7 repelling beads joined by 9 springs

Classical beads a to g move in a plane. Each of the springs ab, ag, bc, bd, be, bg, cd, de, df has the energy r²/2, and each of the 21 pairs of beads adds 1/r, r being their distance. Springs can cross. Enclose the lowest energy E₀.

Bounds are rounded outwards (lower ones down, upper ones up), the best c down, and energies in other dimensions up. Unless stated otherwise, gaps come from the printed bounds, and shares of the gap are rounded so that they add up.

For any w > 0, 1/r ≥ m(w) − wr²/2 with m = (3/2)w^(1/3), and equality at w = 1/r³. Giving each pair a weight w leaves Σ m(w) plus a quadratic form in the positions, with the matrix Ω = L − L(w), where L is the springs' graph Laplacian and L(w) that of the weights. So Ω ⪰ 0 proves E₀ ≥ Σ m(w).

Equal weights. The degrees are 2, 5, 2, 4, 2, 1, 2, and det(λ − L) = λ(λ − 2)(λ − 3)(λ⁴ − 13λ³ + 53λ² − 71λ + 28). Its lowest nonzero root, 0.7035, must cover the eigenvalue 7w of L(w), so w = 0.1005 and E₀ ≥ 14.64.

Paths. There are 9, 10, 2 pairs at graph distances D = 1, 2, 3. Try w = c/D³. By Cauchy–Schwarz a pair's r² is at most D times the sum of r² along a shortest path, so it loads each spring there by c/D², shared equally among such paths. The loads, divided by c, are
bd df: 1 + 3/4 + 2/9 = 1.9722
ab bg: 1 + 3/4 + 1/9 = 1.8611
bc be: 1 + (5/2)/4 = 1.625
cd de: 1 + (3/2)/4 = 1.375
ag: 1
Loads up to 1 keep Ω ⪰ 0, so c ≈ 0.5070. The unrounded c gives m ≈ 1.1961, 0.5981, 0.3987 and E₀ ≥ 17.54. Testing Ω directly allows c = 0.5608, for 18.14.

Free weights. E is convex in the Gram matrix of the beads, so its minimum in 6 dimensions is easy to find, and its unrounded distances give the best w, here rounded down.
pairs | D | r | w | m | r in 2D
ab bg | 1 | 1.265 | 0.493 | 1.18497 | 1.27
ag | 1 | 0.964 | 1.11 | 1.55310 | 0.95
bc be | 1 | 1.184 | 0.602 | 1.26655 | 1.19
bd | 1 | 1.318 | 0.436 | 1.13742 | 1.33
cd de | 1 | 1.089 | 0.775 | 1.37782 | 1.08
df | 1 | 1.293 | 0.462 | 1.15959 | 1.29
ac ae cg eg | 2 | 2.176 | 0.097 | 0.68921 | 1.98–2.38
ad dg | 2 | 2.534 | 0.0614 | 0.59176 | 2.55
bf | 2 | 2.611 | 0.0561 | 0.57422 | 2.62
ce | 2 | 1.846 | 0.158 | 0.81092 | 1.83
cf ef | 2 | 2.086 | 0.11 | 0.71871 | 2.08
af fg | 3 | 3.811 | 0.018 | 0.39311 | 3.83
Ω has the diagonal 0.124, 2.318, 0.161, 1.429, 0.161, 0.226, 0.124, and exact elimination finds only the positive pivots 0.124, 0.238, 0.08, 0.109, 0.005, 0.0007. So E₀ ≥ 19.057. Weights of 14 digits (<0.01 s) give 19.068, and with the best of 150 descents in 2D,
19.068 ≤ E₀ ≤ 19.093.

Relative to the upper bound, the gap is 23% with equal weights, 8.1% with paths, 5.0% with the best c and 0.13% with free weights. The relaxed optimum spans 3 dimensions (numerically), with Σx² = 11.0, 1.70, 0.465 along its principal axes. The trial has Σx² = 11.2, 2.13. Of the gap, from unrounded values, under 0.1% is the quadratic form Ω, and the tangents lose over 99.9%, led by the rows of ac (96.6%) and ag (1.6%). The best energies found in 1D (21.521) and in 3D (19.069) obey the same bound.